How many s, p, d, f and g electrons does Th⁷⁺ have?

The thorium ion Th⁷⁺ has 83 electrons and a fixed nucleus, with H = Σᵢ(−½∇ᵢ² − 90/rᵢ) + W (continuum, nonrelativistic, atomic units), where W sums 1/rᵢⱼ over 3403 pairs. Let n count the electrons with orbital angular momentum l. Bound ⟨n⟩ in an exact ground state, of energy E.

Bounds are rounded outwards (lower ones down, upper ones up). The gap and percentages come from the printed numbers.

The Hartree–Fock determinant [Xe] 4f¹⁴ 5d¹⁰ 6s² 6p³ ⁴S° gives E ≤ −24349. So for any number t, a lower bound L on H + tn gives, in the ground state, t⟨n⟩ ≥ L − E ≥ L + 24349. Smearing the 83 electrons to Gaussians of width s lowers their repulsion, and their difference from a screening charge (charges q shaped like exp(−r²/a²)) has a positive Coulomb energy. Dropping that square gives Onsager's inequality W ≥ Σᵢu(rᵢ) − D, with u(r) = maxₛ[Σq erf(r/√(a² + s²))/r − 1/(√(2π)s)] and D = ΣΣqq′/√(π(a² + a′²)). That leaves independent electrons, whose lowest levels we add up. At t = 0, (q, a) = (3.6, 0.023), (15.2, 0.086), (36.4, 0.27), (26.7, 0.78) gives D ≤ 9112.51 (the unrounded sum of self-energies near 225, 1072, 1958, 365 and cross terms near 694, 546, 139, 2203, 584, 1329). At a few radii, with one term for each Gaussian and the smeared electron's self-energy last, adding the terms as rounded:

r | best s | u(r) | screened charge 90 − ru
0.01 | 0.012 | 149 + 197 + 152 + 39 − 33 = 504 | 85.0
0.03 | 0.017 | 103 + 188 + 151 + 39 − 23 = 458 | 76.3
0.1 | 0.036 | 36.0 + 132.3 + 144.3 + 38.4 − 11.1 = 339.9 | 56.0
0.3 | 0.084 | 12.0 + 50.6 + 105.1 + 36.6 − 4.7 = 199.6 | 30.1
1 | 0.31 | 3.60 + 15.20 + 36.38 + 24.24 − 1.29 = 78.13 | 11.9
3 | 1.2 | 1.20 + 5.06 + 12.13 + 8.87 − 0.33 = 26.93 | 9.2

Lower bounds on the filled levels of −½∇² − 90/r + u are 1s² −3562.03, 2s² −623.51, 2p⁶ −604.89, 3s² −160.70, 3p⁶ −151.18, 3d¹⁰ −132.88, 4s² −43.51, 4p⁶ −39.05, 4d¹⁰ −30.62, 4f¹⁴ −18.96, 5s² −12.52, 5p⁶ −10.76, 5d¹⁰ −7.66, 6s² −4.73, 6p³ −4.15, so E ≥ −15638.77 − 9112.51 ≥ −24752. That gap, 403 or 1.7% of the upper bound's size, gets divided by t, so t can't be small, while a large t distorts the atom.

The term tn shifts every level of one l by t, so t > 0 bounds the count from below and t < 0 from above. Each time the screening is refitted and the levels are refilled. An l that the determinant leaves empty is only lowered. The table has the best t tried from a round series, and, if that gives information, a smaller and a larger one.

l | t | L | count
s | 100 | −24053 | ≥ 2.9
s | 200 | −23534 | ≥ 4.0
s | 500 | −22334 | ≥ 4.0
s | −20 | −25144 | ≤ 39.8
s | −50 | −26128 | ≤ 35.6
s | −100 | −28444 | ≤ 41.0
p | 70 | −23647 | ≥ 10.0
p | 150 | −22687 | ≥ 11.0
p | 300 | −21722 | ≥ 8.7
p | −20 | −25466 | ≤ 55.9
p | −50 | −26874 | ≤ 50.5
p | −100 | −29923 | ≤ 55.8
d | 70 | −23700 | ≥ 9.2
d | 150 | −22909 | ≥ 9.6
d | 300 | −22819 | ≥ 5.1
d | −20 | −25526 | ≤ 58.9
d | −50 | −27076 | ≤ 54.6
d | −100 | −30177 | ≤ 58.3
f | 3000 | −24431 | ≥ −0.1 (no information)
f | −20 | −25368 | ≤ 51.0
f | −50 | −26600 | ≤ 45.1
f | −100 | −29288 | ≤ 49.4
g | −15 | −24916 | ≤ 37.8
g | −30 | −25286 | ≤ 31.3
g | −70 | −26905 | ≤ 36.6

With the p levels raised by 150, (q, a) = (3.2, 0.022), (13, 0.078), (31.6, 0.23), (34.2, 0.75) gives D ≤ 8770.31 and, per electron, the lower bounds 1s² −3570.31, 2s² −630.35, 2p⁶ −461.92, 3s² −166.58, 3d¹⁰ −139.02, 4s² −48.06, 4d¹⁰ −35.21, 4f¹⁴ −23.64, 5s² −14.07, 5d¹⁰ −8.88, 3p⁶ −7.16, 6s² −4.99, 5f¹⁴ −4.83, 6d −3.35, so H + tn ≥ −13916.23 − 8770.31 ≥ −22687. Compared with t = 0, the filling has 14 more in 5f and 1 more in 6d, with 6 fewer in 4p, 6 fewer in 5p and 3 fewer in 6p. Hence the p count is ≥ (−22687 + 24349)/150 ≥ 11.0.

With the d levels lowered by 50, (q, a) = (4.4, 0.026), (18.6, 0.097), (29.2, 0.32), (28.4, 1.4) gives D ≤ 7393.68 and, per electron, the lower bounds 1s² −3591.25, 2s² −653.61, 2p⁶ −634.44, 3d¹⁰ −213.70, 3s² −191.27, 3p⁶ −181.78, 4d¹⁰ −105.22, 5d¹⁰ −71.42, 4s² −67.67, 4p⁶ −63.29, 6d¹⁰ −58.80, 7d¹⁰ −53.98, 8d⁷ −52.31, so H + tn ≥ −19682.03 − 7393.68 ≥ −27076. Compared with t = 0, the filling has 10 more in 6d, 10 more in 7d and 7 more in 8d, with 14 fewer in 4f, 2 fewer in 5s, 6 fewer in 5p, 2 fewer in 6s and 3 fewer in 6p. Hence the d count is ≤ (−27076 + 24349)/(−50) ≤ 54.6.

With the g levels lowered by 30, (q, a) = (4.4, 0.026), (17.7, 0.098), (36.3, 0.32), (23.6, 1.3) gives D ≤ 8154.17 and, per electron, the lower bounds 1s² −3580.87, 2s² −641.31, 2p⁶ −622.59, 3s² −177.01, 3p⁶ −167.59, 3d¹⁰ −149.67, 4s² −55.74, 4p⁶ −51.34, 4d¹⁰ −43.11, 5g¹⁸ −35.32, 6g¹⁸ −32.06, 4f −32.02, so H + tn ≥ −17131.64 − 8154.17 ≥ −25286. Compared with t = 0, the filling has 18 more in 5g and 18 more in 6g, with 13 fewer in 4f, 2 fewer in 5s, 6 fewer in 5p, 10 fewer in 5d, 2 fewer in 6s and 3 fewer in 6p. Hence the g count is ≤ (−25286 + 24349)/(−30) ≤ 31.3.

Taking the best rows, and that each count lies between 0 and 83:

l | determinant | certified
s | 2 + 2 + 2 + 2 + 2 + 2 | 4.0 to 35.6
p | 6 + 6 + 6 + 6 + 3 | 11.0 to 50.5
d | 10 + 10 + 10 | 9.6 to 54.6
f | 14 | 0.0 to 45.1
g | 0 | 0.0 to 31.3

The lower bounds account for 24.6 of the 83 electrons, or 30%. The table shows a positive mean count for s, p and d, and leaves that open for f and g.